LiBe⁶⁺ at a bond length of 0.8: finding a lower bound with a short, complete proof

An electron moves around two fixed nuclei on the z axis: A, of charge 4, at z = −0.4, and B, of charge 3, at z = 0.4. Its distances are a from A and b from B. E is the ground-state energy. In atomic units, without the constant Coulomb energy between A and B,
  H = −∇²/2 + V, with V = −4/a − 3/b.
A large variational calculation gives a computed E, which guides the searches but is not used in the proofs. The task is to prove a lower bound without a basis set, and to find an upper bound.

Use the prolate spheroidal coordinates λ = 5(a + b)/4 and μ = 5(a − b)/4, and let p = λ² − μ², so that λ ≥ 1, −1 ≤ μ ≤ 1 and V = 5μ/(2p) − 35λ/(2p). The lowest state is unique and has no nodes, so it is a function of λ and μ. With Δ = ∇²,
  |∇λ|² = 25(λ² − 1)/(4p), |∇μ|² = 25(1 − μ²)/(4p), ∇λ·∇μ = 0, Δλ = 25λ/(2p), Δμ = −25μ/(2p).

The local energy of φ = exp(−S) is
  W = Hφ/φ = V + ΔS/2 − |∇S|²/2.
For any state ψ of this form, integration by parts gives ⟨ψ|H − W|ψ⟩ = ∫|∇ψ − ψ∇φ/φ|²/2 ≥ 0, so E ≥ inf W (Barta's inequality). Here S must be finite inside the region. It may have cusps, but no kink across a surface, which would add a delta function to W. To be checked by hand, the proof must be short, so allow at most 15 terms in the numerator of W minus a constant, as one fraction in λ and μ. Limits are for ε → 0⁺. Proved bounds are rounded outwards, the window comes from the printed bounds, and its percentage is rounded up.

A beam search adds simple terms to S one at a time, within that limit, with constants sized from the variational calculation. At each step it keeps up to three forms of S, judged by their gap to the computed E and the length of the numerator, and in all it tries about 20. The steps below retrace the winning form, and show in hindsight that all but the last fall short of the final bound. Each new term is compared with others that are picked afterwards, from those that do clearly worse, or from the best few of those that are too long for the search.

Start with S = αλ + βμ, for which
  W = −25α²(λ² − 1)/(8p) − 25β²(1 − μ²)/(8p) + 5(5α − 14)λ/(4p) + 5(2 − 5β)μ/(4p).
A search over simple configurations finds a few that bound inf W from above.
  At λ = 1 + ε, μ = −1 (at A), εW tends to C₁ = 25α/8 + 25β/8 − 10, which must not be negative.
  At λ = 1.5, μ = 1 (on the axis, 0.20 from B), W is W₁ = −25α²/8 + 15α/2 − 5β − 19.
So inf W ≤ W₁ + 8C₁/5 = −25α²/8 + 25α/2 − 35 = −45/2 − 25(α − 2)²/8. Whatever the coefficients, that is at most −22.

Some candidates for a term γf, with all the coefficients optimized (computed):
  f | terms in the numerator | best γ | inf W
  ln(1 + μ²) | 13 | −0.97 | −13.1
  μ⁵ | 11 | no gain (meaning under about 1% of what is left to gain)
  1/(2 + μ) | 17 | −2.6 | −15.4
  ln(2 − μ²) | 13 | 0.68 | −13.8
  ln(3 − μ) | 11 | 10 | −12.5
The winning form has f = ln(3 − μ), for which Δf = (50μ/(3 − μ) − 25(1 − μ²)/(3 − μ)²)/(4p), so that S = αλ + βμ + γ ln(3 − μ).
The optimum has α ≈ 1.80, β ≈ 4.00 and γ ≈ 10.0. To leave room to round the coefficients, aim for E ≥ −12.6. No short proof of that is found, so settle for E ≥ −12.7. The best bound proved along the way is E ≥ −12.6, with S = 9λ/5 + 4μ + 10 ln(3 − μ), but its proof is not short enough to check by hand.

Round the coefficients to fractions one at a time, optimizing the rest again. Repeat with larger denominators, and keep the shortest proof found. With S = 1.8λ + 4μ + 10 ln(3 − μ),
  p(V + 12.7) = 12.7λ² − 17.5λ + 2.5μ − 12.7μ²
  pΔS/2 = 11.25λ − 25μ + 62.5μ/(3 − μ) − 31.25(1 − μ²)/(3 − μ)²
  p|∇S|²/2 = 10.125(λ² − 1) + 3.125(1 − μ²)(4 − 10/(3 − μ))²
The variables separate, as p(W + 12.7) = F + G with
  F = 10.125 − 6.25λ + 2.575λ²
  G = −22.5μ − 12.7μ² + 62.5μ/(3 − μ) − 31.25(1 − μ²)/(3 − μ)² − 3.125(1 − μ²)(4 − 10/(3 − μ))²
Numerically, F is lowest near λ = 1.21, at 6.33, and G near μ = −0.78, at −6.18. As p > 0, it is enough to prove F ≥ 6.3 and G ≥ −6.3.
Clearing the denominators of F,
  N = 40(F − 6.3) = 153 − 250λ + 103λ²
Put λ = 1 + w, with w ≥ 0. Then
  N = 6 − 44w + 103w²
    Its terms come closest to cancelling near w = 0.24, so try simple squares, including some that are small there, and choose among them by linear programming:
    = 6(1 − 4w)² + 4w + 7w²
Clearing the denominators of G,
  M = 20(3 − μ)²(6.3 + G) = 259 − 56μ − 835μ² + 74μ³ + 746μ⁴
Put μ = 2v − 1, with 0 ≤ v ≤ 1. Then
  M = 152 − 2296v + 13676v² − 23280v³ + 11936v⁴
    Its terms come closest to cancelling near v = 0.87, so try simple squares, including some that are small there, and choose among them by linear programming:
    = 4(6 − 49v + 49v²)² + 36v²(6 − 7v)² + 8(1 + 9v + 70v²)(1 − v)² + 8v⁴
In the final forms, every term is a product of squares and of factors that are nonnegative in the allowed ranges, so W ≥ −12.7 everywhere, and E ≥ −12.7.

For an upper bound, try ψ = P exp(−S), with S = αλ and P a polynomial. With the parameters optimized (computed), a constant polynomial gives −11.046. Add up to three more terms, one at a time, for as long as each closes at least 5% of the gap to the computed E and leaves the working short.
For the first of them, 10 candidates are tried. The best, and a few of those that do clearly worse, would give:
  μ²: −11.528
  μ: −11.435
  λμ²: −11.497
  λμ: −11.336
  μ³: −11.233
Keep μ².
The other nine are tried for the next term, and are listed in the same way:
  λ²μ²: −11.528
  λμ²: −11.528
  μ: −12.033
  λ³: −11.529
Keep μ.
The other eight are tried for the next term, and are listed in the same way:
  μ³: −12.078
  λ: −12.033
  λ²: −12.033
  λ³: −12.033
Keep μ³.

Take S = 9λ/5 and P = 12 + 13μ² − 9μ − 5μ³. By the variational principle E ≤ ⟨WP² + |∇P|²/2⟩/⟨P²⟩, where ⟨X⟩ is the mean of X with weight exp(−2S). Here
  W = V + ΔS/2 − |∇S|²/2 = (81 − 50λ + 20μ − 81λ²)/(8p)
  P² = 144 − 216μ + 393μ² − 354μ³ + 259μ⁴ − 130μ⁵ + 25μ⁶
  |∇P|²/2 = 25(81 − 468μ + 865μ² − 312μ³ − 721μ⁴ + 780μ⁵ − 225μ⁶)/(8p)
The volume element is proportional to λ² − μ², with μ from −1 to 1 and λ from 1 to ∞. Every integrand is then a polynomial times exp(−kλ), and the integrals Aₙ of λⁿ exp(−kλ) obey Aₙ = A₀ + nAₙ₋₁/k.
With the exact means, ⟨P²⟩ ≈ 289.505 and ⟨WP² + |∇P|²/2⟩ ≈ −3496.63, which proves E ≤ −12.077.

Together, −12.7 ≤ E ≤ −12.077, a window of 0.623. The continuum starts at 0, so the state is bound, and the window is at most 5.2% of its binding energy.